Making a bootstrap see the offset charge of two capacitively coupled Josephson junctions

Superconducting islands 1 and 2 and the ground, 0, are joined by the junctions 1–0 (area 0.75) and 1–2 (area 0.5). A junction of the default area, 1, has capacitance C and Josephson energy 1, in units of e²/2C. A further capacitance C joins each of 1–0 and 2–0. H = 4(n − g)ᵀc⁻¹(n − g) + V, where c is the capacitance matrix in units of C, nⱼ = −i ∂/∂φⱼ counts Cooper pairs, with no cut-off, the offset charges are g = (0.4, 0.5), and
  V = −0.75 cos φ₁ − 0.5 cos(φ₁ − φ₂).
Bound the ground energy E₀.

Bounds, including those on the charging energy, ε and the shift, are rounded outwards (lower ones down, upper ones up). Gaps and percentages come from the printed numbers.

Here c = [2.25, −0.5; −0.5, 1.5], so the charging energy at g = 0 is 1.92n₁² + 1.28n₁n₂ + 2.88n₂². With the offsets it is 1.92n₁² + 1.28n₁n₂ + 2.88n₂² − 2.176n₁ − 3.392n₂ + 1.2832. With uⱼ = exp(iφⱼ), n − g has the same commutators as n, so squares alone can't prove more than the ground energy at g = 0. But charges are integers, which makes each of these products P nonnegative:
  n₁(n₁ − 1), n₂(n₂ − 1), (n₁ + n₂)(n₁ + n₂ − 1), (n₁ − n₂)(n₁ − n₂ + 1)

Subtracting
  0.5n₁(n₁ − 1) + 2.2n₂(n₂ − 1)
leaves the charging energy 1.42n₁² + 1.28n₁n₂ + 0.68n₂² − 1.676n₁ − 1.192n₂ + 1.2832, which is at least 0.6669 for all real n. Its offset can only raise the energy, so E₀ ≥ 0.6669 + min ε, where ε is the local energy of any exp F under 1.42n₁² + 1.28n₁n₂ + 0.68n₂² + V. Take
  F = 0.33 cos φ₁ + 0.32 cos(φ₁ − φ₂)
  ∂₁F = −0.33 sin φ₁ − 0.32 sin(φ₁ − φ₂)
  ∂₂F = 0.32 sin(φ₁ − φ₂)
  ε = −0.119303 − 0.2814 cos φ₁ − 0.082368 cos φ₂ + 0.077319 cos 2φ₁ − 0.2376 cos(φ₁ − φ₂) + 0.082368 cos(2φ₁ − φ₂) + 0.041984 cos(2φ₁ − 2φ₂)
A sum of squares proves ε ≥ −0.58, so E₀ ≥ 0.0869. With more harmonics,
  F = 0.39 cos φ₁ + 0.16 cos φ₂ − 0.01 cos 2φ₁ + 0.48 cos(φ₁ − φ₂) − 0.01 cos(2φ₁ − φ₂) − 0.02 cos(2φ₁ − 2φ₂)
  ε = −0.212289 − 0.180516 cos φ₁ − 0.038296 cos φ₂ + 0.050231 cos 2φ₁ + 0.047424 cos(φ₁ + φ₂) − 0.122012 cos(φ₁ − φ₂) + 0.00808 cos 2φ₂ − 0.011076 cos 3φ₁ − 0.002048 cos(2φ₁ + φ₂) + 0.11032 cos(2φ₁ − φ₂) + 0.01524 cos(φ₁ − 2φ₂) + 0.000284 cos 4φ₁ − 0.016068 cos(3φ₁ − φ₂) + 0.029824 cos(2φ₁ − 2φ₂) + 0.00044 cos(4φ₁ − φ₂) − 0.019848 cos(3φ₁ − 2φ₂) − 0.000256 cos(2φ₁ − 3φ₂) + 0.000814 cos(4φ₁ − 2φ₂) − 0.015744 cos(3φ₁ − 3φ₂) + 0.00064 cos(4φ₁ − 3φ₂) + 0.000656 cos(4φ₁ − 4φ₂)
Now ε ≥ −0.44, so E₀ ≥ 0.2269. On the charge states (−1, 1), (0, 0), (0, 1), (1, 0), (1, 1),
  H = [3.5872, −0.25, −0.375, 0, 0; −0.25, 1.2832, 0, −0.375, 0; −0.375, 0, 0.7712, −0.25, −0.375; 0, −0.375, −0.25, 1.0272, 0; 0, 0, −0.375, 0, 1.7952],
and the vector (0.15, 0.34, 1, 0.65, 0.28) gives E₀ ≤ 0.450.

Level L imposes ⟨O†O⟩ ≥ 0 on products of up to L of V's exponentials, or up to L − 1 and one charge, and ⟨O†PO⟩ ≥ 0 on products of up to L − 1. The duals are checked exactly. The gap is the distance to the best upper bound, relative to the shift E₀(g) − E₀(0) ≈ 0.596.

L | free moments | lower bound without P | with P | gap | seconds
1 | 15 | −0.30 | 0.18 | 0.41 | 0.03
2 | 67 | −0.178 | 0.401 | 0.034 | 0.1
3 | 167 | −0.1742 | 0.4195 | 0.0033 | 2
4 | 315 | −0.17403 | 0.42116 | 5.5×10⁻⁴ | 23

A trial state with all |nⱼ| ≤ 15 gives E₀ ≤ 0.42149. At g = 0, the last bound without P and a similar trial state put E₀(0) in [−0.17403, −0.17402], so the shift lies in [0.59518, 0.59552]. At level 2 the heaviest term with P is about 1.6 O†PO, with P = n₂(n₂ − 1) and O ≈ 1 − 0.2u₁ + 0.2u₁⁻¹, rounded to tenths and without any smaller terms.

kept at level 3 (selected cases) | lower bound | part of the full gain
no P | −0.1742 | 0%
only ⟨P⟩ ≥ 0 | 0.3356 | 85.9%
⟨O†PO⟩ with up to one exponential | 0.4107 | 98.5%
only single islands' P | 0.4129 | 98.9%
only P = n₁(n₁ − 1) | −0.0027 | 28.9%
only P = n₂(n₂ − 1) | 0.3618 | 90.3%
only P = (n₁ + n₂)(n₁ + n₂ − 1) | −0.1626 | 2.0%
everything | 0.4195 | 100%

The last optimum without P has ⟨n⟩ = g, and its least ⟨P⟩ is ⟨n₂(n₂ − 1)⟩ = −0.24, which no integer charge allows.

As the first offset varies:

g₁ | E₀, from level 3 and a trial state
0 | [0.4072, 0.4084]
0.1 | [0.4037, 0.4051]
0.2 | [0.4017, 0.4030]
0.3 | [0.4082, 0.4096]